A wire network of nine cells at flux 1/2 per square

1 2 3 ·
4 5 5 6
7 8 9 ·

Equal digits mark the unit squares of one cell, and thin wires follow the cells' outlines. With f = 1/2 flux quanta per square, bound the lowest eigenvalue λ of (−i d/ds − a)², where a is the vector potential along a wire and junctions are Kirchhoff. In a superconductor, λ sets the Little–Parks shift of Tc.

Bounds are rounded outwards (lower ones down, upper ones up). Percentages come from the printed bounds.

From the picture's lower left corner, the junctions are at A(1, 3), B(2, 3), C(0, 2), D(1, 2), E(2, 2), F(3, 2), G(0, 1), H(1, 1), I(2, 1), J(3, 1), K(1, 0), L(2, 0). A ring of length P whose flux is δ from an integer costs at least (2πδ/P)². Share out each wire's kinetic energy among rings:

cells enclosed | wires | P | flux | level | share | share×level ≥
1 | AC AD CD | 4 | 1/2 | π²/16 | 1/2 | 0.308
2 | AB AD BE DE | 4 | 1/2 | π²/16 | 1/2 | 0.308
3 | BE BF EF | 4 | 1/2 | π²/16 | 1/2 | 0.308
4 | CD CG DH GH | 4 | 1/2 | π²/16 | 1/2 | 0.308
6 | FJ FJ′ | 4 | 1/2 | π²/16 | 1/2 | 0.308
7 | GH GK HK | 4 | 1/2 | π²/16 | 1/2 | 0.308
8 | HI HK IL KL | 4 | 1/2 | π²/16 | 1/2 | 0.308
9 | IJ IL JL | 4 | 1/2 | π²/16 | 1/2 | 0.308
5, 6 | DE DH EF FJ′ HI IJ | 8 | 3/2 | π²/64 | 1/2 | 0.077
1, 2, 3, 4, 5, 7, 8, 9 | AB AC BF CG FJ GK JL KL | 12 | 9/2 | π²/144 | 1/2 | 0.034

No wire's shares may exceed 1 in all, and each wire collects share×level from every ring through it. The phase θ is for later.

wire | cells beside it | ℓ | θ = 2πf∫x dy | share used | cost per probability
AB | 2 | 1 | 0 | 1 | 0.308 + 0.034 = 0.342
AC | 1 | 2 | 0 | 1 | 0.308 + 0.034 = 0.342
AD | 1, 2 | 1 | −π | 1 | 0.308 + 0.308 = 0.616
BE | 2, 3 | 1 | −2π | 1 | 0.308 + 0.308 = 0.616
BF | 3 | 2 | −3π | 1 | 0.308 + 0.034 = 0.342
CD | 1, 4 | 1 | 0 | 1 | 0.308 + 0.308 = 0.616
CG | 4 | 1 | 0 | 1 | 0.308 + 0.034 = 0.342
DE | 2, 5 | 1 | 0 | 1 | 0.308 + 0.077 = 0.385
DH | 4, 5 | 1 | −π | 1 | 0.308 + 0.077 = 0.385
EF | 3, 5 | 1 | 0 | 1 | 0.308 + 0.077 = 0.385
FJ | 5, 6 | 1 | −3π | 1 | 0.308 + 0.034 = 0.342
FJ′ | 6 | 3 | −4π | 1 | 0.308 + 0.077 = 0.385
GH | 4, 7 | 1 | 0 | 1 | 0.308 + 0.308 = 0.616
GK | 7 | 2 | 0 | 1 | 0.308 + 0.034 = 0.342
HI | 5, 8 | 1 | 0 | 1 | 0.308 + 0.077 = 0.385
HK | 7, 8 | 1 | −π | 1 | 0.308 + 0.308 = 0.616
IJ | 5, 9 | 1 | 0 | 1 | 0.308 + 0.077 = 0.385
IL | 8, 9 | 1 | −2π | 1 | 0.308 + 0.308 = 0.616
JL | 9 | 2 | −3π | 1 | 0.308 + 0.034 = 0.342
KL | 8 | 1 | 0 | 1 | 0.308 + 0.034 = 0.342

The cheapest wire bounds the whole, so λ ≥ 0.342, set by AB, AC, BF, CG, FJ, GK, JL and KL. From above, London's trial state has constant modulus. If its phase winds (0, 1, 0, 1, 1, 0, 0, 1, 0) times around the cells, its loop currents 2πj obey Kirchhoff's equations, with lengths as resistances and winding − flux as the source:

4j₁ − j₂ − j₄ = −1/2
−j₁ + 4j₂ − j₃ − j₅ = 1 − 1/2
−j₂ + 4j₃ − j₅ = −1/2
−j₁ + 4j₄ − j₅ − j₇ = 1 − 1/2
−j₂ − j₃ − j₄ + 6j₅ − j₆ − j₈ − j₉ = 1 − 1
−j₅ + 4j₆ = −1/2
−j₄ + 4j₇ − j₈ = −1/2
−j₅ − j₇ + 4j₈ − j₉ = 1 − 1/2
−j₅ − j₈ + 4j₉ = −1/2

Thus j ≈ (−0.08958, 0.06775, −0.11433, 0.07394, −0.02508, −0.13127, −0.08958, 0.06775, −0.11433), and Σj×(right side) ≈ 0.37427. Times 4π², over the total length 26, this gives λ ≤ 0.5683. The windings (0, 1, 0, 1, 1, 1, 0, 1, 0) give the next-lowest value, 0.5733.

Solving on each wire gives an exact count. The levels below k² number Σ⌊kℓ/π⌋ plus the negative pivots of the Hermitian matrix with diagonal Σ cot kℓ and off-diagonals −Σexp(iθ)/sin kℓ.

Here every kℓ is below π, so only the pivots count.

k | pivots, A to L | count
0.7049 | 2.51, 1.57, 1.86, 3.02, 1.60, 0.901, 0.915, 2.14, 2.41, 0.567, 1.32, 0.0013 | 0
0.705 | 2.51, 1.57, 1.86, 3.02, 1.60, 0.900, 0.913, 2.13, 2.41, 0.565, 1.32, −0.0028 | 1

The count gives 0.49688 ≤ λ ≤ 0.49703. The rings reach 69% of that upper bound, and London's exceeds it by 14%.

The three methods at this and other fields:

flux f | rings' bound, best shares | λ | London's bound | windings
1/20 | 0.0208 | 0.0311 to 0.0312 | 0.0315 | (0, 0, 0, 0, 0, 0, 0, 0, 0)
1/10 | 0.0584 | 0.121 to 0.122 | 0.126 | (0, 0, 0, 0, 0, 0, 0, 0, 0)
1/5 | 0.0986 | 0.195 to 0.196 | 0.211 | (0, 0, 0, 0, 1, 0, 0, 0, 0)
3/10 | 0.175 | 0.330 to 0.331 | 0.451 | (0, 0, 0, 1, 1, 0, 0, 0, 0)
2/5 | 0.212 | 0.461 to 0.462 | 0.571 | (0, 1, 0, 0, 1, 0, 1, 0, 0)
1/2 | 0.342 | 0.49688 to 0.49703 | 0.569 | (0, 1, 0, 1, 1, 0, 0, 1, 0)